Ground-state bootstrap of an anharmonic well in a magnetic field

A spinless particle of unit mass and charge moves in ℝ³, with ħ = 1, in a uniform field B = 0.5 along z. H = ½(p − A)² + V, with A = ½B(−y, x, 0) and
  V = −(x² + y² + z²) + 0.5(x² + y² + z²)² − 0.25(x²y² + x²z² + y²z²) + 0.5x.
Bound the ground energy E₀ on both sides.

Bounds, including those on V and trial energies, are rounded outwards (lower ones down, upper ones up). Widths, growth factors and percentages come from the printed numbers, and keep two significant digits.

Expanded,
  H = 0.5p_x² + 0.5p_y² + 0.5p_z² − 0.25xp_y + 0.25yp_x + 0.5x⁴ + 0.75x²y² + 0.75x²z² + 0.5y⁴ + 0.75y²z² + 0.5z⁴ − 0.96875x² − 0.96875y² − z² + 0.5x.
Means are averaged over the symmetries z → −z; y → −y with complex conjugation. The equations of motion are
  i[H, x] = p_x + 0.25y
  i[H, y] = p_y − 0.25x
  i[H, z] = p_z
  i[H, p_x] = 0.25p_y − 2x³ − 1.5xy² − 1.5xz² + 1.9375x − 0.5
  i[H, p_y] = −0.25p_x − 1.5x²y − 2y³ − 1.5yz² + 1.9375y
  i[H, p_z] = −1.5x²z − 1.5y²z − 2z³ + 2z
and stationarity gives
  O = y: ⟨p_y⟩ − 0.25⟨x⟩ = 0
  O = p_x: (4⟨p_y⟩ − 32⟨x³⟩ − 24⟨xy²⟩ − 24⟨xz²⟩ + 31⟨x⟩ − 8)/16 = 0
  O = xy: ⟨xp_y⟩ + ⟨yp_x⟩ − 0.25⟨x²⟩ + 0.25⟨y²⟩ = 0
  O = xp_x: (16⟨p_x²⟩ + 4⟨xp_y⟩ + 4⟨yp_x⟩ − 32⟨x⁴⟩ − 24⟨x²y²⟩ − 24⟨x²z²⟩ + 31⟨x²⟩ − 8⟨x⟩)/16 = 0
  O = yp_y: (16⟨p_y²⟩ − 4⟨xp_y⟩ − 4⟨yp_x⟩ − 24⟨x²y²⟩ − 32⟨y⁴⟩ − 24⟨y²z²⟩ + 31⟨y²⟩)/16 = 0
No operator lowers the ground energy, so ⟨O†[H, O]⟩ ≥ 0:
  O = x − iy: −⟨xp_y⟩ + ⟨yp_x⟩ + 0.25⟨x²⟩ + 0.25⟨y²⟩ + 1 ≥ 0
  O = p_x + ip_y: (−4⟨p_x²⟩ − 4⟨p_y²⟩ + 32⟨x³p_y⟩ − 24⟨x²yp_x⟩ + 24⟨xy²p_y⟩ + 24⟨xz²p_y⟩ − 32⟨y³p_x⟩ − 24⟨yz²p_x⟩ − 31⟨xp_y⟩ + 31⟨yp_x⟩ + 8⟨p_y⟩ + 60⟨x²⟩ + 60⟨y²⟩ + 24⟨z²⟩ − 31)/16 ≥ 0
  O = p_x − ip_y: (4⟨p_x²⟩ + 4⟨p_y²⟩ − 32⟨x³p_y⟩ + 24⟨x²yp_x⟩ − 24⟨xy²p_y⟩ − 24⟨xz²p_y⟩ + 32⟨y³p_x⟩ + 24⟨yz²p_x⟩ + 31⟨xp_y⟩ − 31⟨yp_x⟩ − 8⟨p_y⟩ + 60⟨x²⟩ + 60⟨y²⟩ + 24⟨z²⟩ − 31)/16 ≥ 0
  O = p_x − ix: (−32⟨p_x²⟩ + 8⟨xp_y⟩ − 8⟨yp_x⟩ − 64⟨x⁴⟩ − 48⟨x²y²⟩ − 48⟨x²z²⟩ + 158⟨x²⟩ + 24⟨y²⟩ + 24⟨z²⟩ − 16⟨x⟩ − 15)/32 ≥ 0
  O = p_z − iz: −⟨p_z²⟩ − 1.5⟨x²z²⟩ − 1.5⟨y²z²⟩ − 2⟨z⁴⟩ + 0.75⟨x²⟩ + 0.75⟨y²⟩ + 5⟨z²⟩ − 0.5 ≥ 0
Products of x and p are Weyl-ordered.

The lowest Landau level and V ≥ −1.038, which a sum of squares proves, give E₀ ≥ −0.788. With mixed moments, H equals 0.1 + Σ v†Gv, where the positive pivots of G's Gaussian elimination show that it is a sum of squares:
  v = (p_y, ip_x, z², y², x², iy, x, 1), G = [0.5, −0.13, 0, 0, 0, −0.45, −0.125, 0; −0.13, 0.5, −0.14, −0.14, −0.18, 0.125, 0.42, 0.32; 0, −0.14, 0.5, 0.375, 0.375, 0, 0, −0.695; 0, −0.14, 0.375, 0.5, 0.375, 0, 0, −0.69; 0, −0.18, 0.375, 0.375, 0.5, 0, 0, −0.69; −0.45, 0.125, 0, 0, 0, 0.41125, 0.12, 0; −0.125, 0.42, 0, 0, 0, 0.12, 0.41125, 0.07; 0, 0.32, −0.695, −0.69, −0.69, 0, 0.07, 1.21], pivots ≈ 0.50, 0.47, 0.46, 0.22, 0.17, 0.0061, 0.0058, 0.044
    v†Gv = 0.5p_x² + 0.5p_y² − 0.25xp_y + 0.25yp_x + 0.5x⁴ + 0.75x²y² + 0.75x²z² + 0.5y⁴ + 0.75y²z² + 0.5z⁴ − 0.96875x² − 0.96875y² − 1.39z² + 0.5x + 0.34
  v = (ip_z, z), G = [0.5, 0.44; 0.44, 0.39], pivots ≈ 0.50, 0.0028
    v†Gv = 0.5p_z² + 0.39z² − 0.44
So E₀ ≥ 0.1.

By themselves, squares O†O with O above weight 2 add nothing, since their leading terms can't cancel. They count in the rows that impose both ⟨O†O⟩ ≥ 0 and ⟨O†[H, O]⟩ ≥ 0. The weights are 1 for x, y and z and 2 for each momentum. The table has the least and greatest ⟨H⟩ that the constraints allow, for all O up to a weight, from exactly checked semidefinite duals. The width between them is relative to E₀ − min V ≈ 1.71.

constraints | free moments | lower | upper | width | seconds
squares only | 24 | 0.15 | none | — | 0.03
both, weight 2 | 23 | 0.15 | 1.27 | 0.65 | 0.07
both, weight 3 | 63 | 0.660 | 0.80 | 0.082 | 0.4
both, weight 4 | 131 | 0.67231 | 0.6756 | 0.0019 | 4
both, weight 5 | 261 | 0.67241466 | 0.6724245 | 5.8×10⁻⁶ | 55

A trial state with 24 oscillator states a mode gives E₀ ≤ 0.67241515. With constraints left out at weight 4, each bound's distance from the opposite end of the best interval, [0.67241466, 0.67241515], grows by the factor in brackets:

restriction | lower | upper
momenta appear in no product | 0.635 (×360) | 1.24 (×180)
no product of two momenta | 0.67168 (×7.0) | 0.6781 (×1.8)
no O above weight 2 mixes variables | 0.604 (×650) | 0.90 (×71)
⟨O†[H, O]⟩ ≥ 0 only to weight 3, stationarity kept | 0.662 (×99) | 0.80 (×40)
⟨O†O⟩ only to weight 3 | 0.6655 (×66) | 0.712 (×12)

With ⟨H⟩ at most the trial state's energy, the constraints bound other means, beside uncertified values.

mean of | certified at weight 4 | an optimum with squares only
L = xp_y − yp_x | [0.03357, 0.03408] | 0.0083
x² + y² | [0.9327, 0.9344] | 1.09
x | [−0.3628, −0.3611] | −0.18
x² − y² | [0.0994, 0.1016] | −0.0077
(x² + y²)² | [1.4961, 1.4991] | 1.26

The trial states (x + iy)ᵐ exp(−(x² + y²)/4v − z²/1.56) have energies
  m = 0: 0.25/v + 123757/780000 − 1.3525v + 3.75v² ≤ 0.843 at v = 0.39
  m = 1: 0.5/v − 71243/780000 − 2.705v + 11.25v² ≤ 1.757 at v = 0.33
At B = 0, weight 4 and a trial state put the ground energy in [0.64716, 0.64729], so the diamagnetic shift is in [0.025124, 0.025256]. Keeping the zero-field state adds B²⟨x² + y²⟩/8 ≈ 0.02941, which is 16% above the shift's upper bound. In other fields, at weight 4:

B | E₀ | ⟨xp_y − yp_x⟩
0.25 | [0.6534, 0.6571] | [0.0156, 0.0181]
0.75 | [0.7032, 0.7061] | [0.0521, 0.0547]
1 | [0.7455, 0.7480] | [0.0735, 0.0762]